The ³K terms of g¹⁴ with Coulomb repulsion on a sphere: a test of Hund's first rule by pair counting

14 electrons occupy the 18 states of one l = 4 shell, without spin–orbit coupling. With n_λ the number of pairs of orbital angular momentum λ,
H = 100 n₀ + 17 n₁ + 20 n₂ − 7 n₃ − n₄ − 17 n₅ − 6 n₆ − 18 n₇ + 20 n₈,
scaled and rounded from Coulomb repulsion on a sphere's surface, less its monopole part. Bound E, the lowest of the six ³K terms, and compare it with the term that Hund's rules pick.

Bounds are rounded outwards (lower ones down, upper ones up), the certificate's collected terms down, and the distance to Hund's term up. Gaps and percentages come from the printed numbers.

Hund's term ⁵N occurs once and contains the determinant with m = 4, …, −4 up and m = 4, 3, 2, 1, 0 down. That has n₀ = 5/9, n₁ = 5, n₂ = 25/9, n₃ ≈ 12.17, n₄ = 5, n₅ ≈ 20.02, n₆ = 65/9, n₇ ≈ 28.81 and n₈ = 85/9, so, from the unrounded numbers, E(⁵N) ≈ −607.43.

Minimizing ⟨H⟩ over mean n_λ ≥ 0, under conditions that every state obeys, bounds E from below. Of the 91 pairs, spin 1 makes Y = n₁ + n₃ + n₅ + n₇ = S(S + 1)/2 + 3·14·12/8 = 64 triplets. L = 7 fixes X = 2 n₁ + 6 n₂ + 12 n₃ + 20 n₄ + 30 n₅ + 42 n₆ + 56 n₇ + 72 n₈ at 56 + 14·12·20 = 3416. So E ≥ −1264.0, at n₅ = 651/13, n₆ = 27 and n₇ = 181/13. The squares of the charge and spin multipoles of rank k ≤ 8 can't be negative: G_k = 14 + 2 Σ R_k n_λ ≥ 0 and G′_k = 42 + 2 (Σ_(λ odd) − 3 Σ_(λ even)) R_k n_λ ≥ 0, with the 6j symbol R_k = 9(−1)^λ{4 4 λ; 4 4 k}. The four holes form pairs too. In a channel of w = 2λ + 1 (singlet) or 3(2λ + 1) (triplet) states, reordering the operators counts h_λ = n_λ + w(1 − 2·14/18) ≥ 0 of them, so n₀ ≥ 5/9, n₁ ≥ 5, n₂ ≥ 25/9, n₃ ≥ 35/3, n₄ ≥ 5, n₅ ≥ 55/3, n₆ ≥ 65/9, n₇ ≥ 25 and n₈ ≥ 85/9. With v particles unpaired (the seniority), the quasi-spin Casimir gives n₀ = (14 − v)(6 − v)/36. The levels divide into 1 with v = 2 and 5 with v = 4, so n₀ ≤ 4/3.

Each step imposes the violated condition that raises the bound most. Only the closest runners-up are named, and bounds come from the unrounded minima.
1. G₂ = 14 + (1540 n₀ + 1309 n₁ + 883 n₂ + 334 n₃ − 230 n₄ − 665 n₅ − 791 n₆ − 392 n₇ + 784 n₈)/770 is −64.1 there. Imposing G₂ ≥ 0 gives E ≥ −841.6, at n₃ ≈ 21.67, n₄ ≈ 22.28, n₇ ≈ 42.33 and n₈ ≈ 4.72. In its place, n₈ ≥ 85/9 would give −1007.5, n₁ ≥ 5 would give −1099.4 and G′₆ (which was −36) would give −1100.0.
2. G₄ = 14 + (2002 n₀ + 1001 n₁ − 299 n₂ − 949 n₃ − 467 n₄ + 581 n₅ + 721 n₆ − 784 n₇ + 196 n₈)/1001 is −49.2 there. Imposing G₄ ≥ 0 gives E ≥ −661.7, at n₁ ≈ 11.60, n₃ = 254/15, n₆ ≈ 24.69, n₇ ≈ 35.47 and n₈ ≈ 2.31. In its place, n₅ ≥ 55/3 would give −708.7, n₈ ≥ 85/9 would give −750.2 and G′₇ (which was −33) would give −759.3.
3. Imposing n₀ ≥ 5/9 gives E ≥ −627.4, at n₀ = 5/9, n₁ ≈ 11.12, n₃ ≈ 16.82, n₆ ≈ 24.38, n₇ ≈ 36.06 and n₈ ≈ 2.06. In its place, n₅ ≥ 55/3 would give −640.0.
4. Imposing n₅ ≥ 55/3 gives E ≥ −605.7, at n₀ = 5/9, n₁ ≈ 0.902, n₃ ≈ 25.49, n₅ = 55/3, n₆ ≈ 14.17, n₇ ≈ 19.27 and n₈ ≈ 12.28. In its place, n₈ ≥ 85/9 would give −611.7.
5. Imposing n₂ ≥ 25/9 gives E ≥ −601.3, at n₀ = 5/9, n₁ ≈ 1.59, n₂ = 25/9, n₃ ≈ 21.21, n₅ = 55/3, n₆ ≈ 13.11, n₇ ≈ 22.87 and n₈ ≈ 10.56. In its place, n₁ ≥ 5 would give −603.8.
6. Imposing n₁ ≥ 5 gives E ≥ −599.7, at n₀ = 5/9, n₁ = 5, n₂ = 25/9, n₃ ≈ 11.98, n₄ ≈ 7.31, n₅ = 55/3, n₆ ≈ 7.83, n₇ ≈ 28.69 and n₈ ≈ 8.52. In its place, n₄ ≥ 5 would give −600.2.
7. Imposing n₈ ≥ 85/9 gives E ≥ −593.8, at n₀ = 5/9, n₁ = 5, n₂ = 25/9, n₃ ≈ 7.75, n₄ ≈ 12.19, n₅ ≈ 22.42, n₆ ≈ 2.03, n₇ ≈ 28.83 and n₈ = 85/9.
8. Imposing n₃ ≥ 35/3 gives E ≥ −581.7, at n₀ = 5/9, n₁ = 5, n₂ = 25/9, n₃ = 35/3, n₄ ≈ 6.31, n₅ ≈ 20.76, n₆ ≈ 7.91, n₇ ≈ 26.57 and n₈ = 85/9. In its place, n₆ ≥ 65/9 would give −583.2.
Now all 25 hold. For a certificate, subtract the conditions with rounded multipliers, collect terms, and give all 91 pairs the lowest coefficient:
H ≥ H − 4.038 G₂ − 89.85 h₀ − 13.85 h₂ − 21.03 h₁ − 20.55 h₈ − 3.077 h₃ + 12.78 (Y − 64) + 0.09353 (X − 3416)
≥ −770.430 + 2.074 n₀ + 2.072 n₁ + 2.080 n₂ + 2.073 n₃ + 2.076 n₄ + 2.073 n₅ + 2.076 n₆ + 2.073 n₇ + 2.072 n₈
≥ −770.430 + 91·2.072 ≥ −581.9. The unrounded certificate, which isn't printed, proves the stronger −581.7.

The best ³K vector in 23 determinants, with n_λ ≈ 0.56, 5.19, 2.91, 12.57, 5.41, 19.44, 8.65, 26.79, 9.47, gives E ≤ −566.6. Its excess of 15.3 over −581.9 comes from the certificate's terms (multiplier times value in the unrounded state), led by 4.038·1.43 for G₂ (38%), 21.03·0.195 for h₁ (27%), 3.077·0.903 for h₃ (18%), 13.85·0.129 for h₂ (12%) and 20.55·0.0259 for h₈ (3%). The linear program (5 ms) leaves a gap of 37% of 40.9, that vector's distance to ⁵N. For O cubic in the fermion operators, O†O + OO† ≥ 0 has no three-body part. These T1 and T2 conditions (0.1 s) raise the bound to −577.3 (gap 26%).
So 30.1 ≤ E − E(⁵N) ≤ 40.9, with the lower bound from the run with T1 and T2, whose own certificate isn't printed. The ³K terms obey Hund's first rule, as is proved from step 4 on.

Lower and upper bounds on the lowest term of each of these types, measured from ⁵N:
term | how many | linear program | + T1, T2 | at most
³F | 6 | 29.8 | 35.9 | 44.6
³G | 5 | 29.0 | 34.9 | 45.5
³H | 7 | 28.1 | 33.6 | 43.6
³I | 5 | 27.0 | 32.0 | 42.1
³K | 6 | 25.7 | 30.1 | 40.9
³L | 4 | 24.2 | 28.0 | 35.2
³M | 4 | 22.5 | 25.7 | 30.7
³N | 2 | 20.6 | 23.3 | 49.1
³O | 2 | 18.5 | 27.8 | 37.4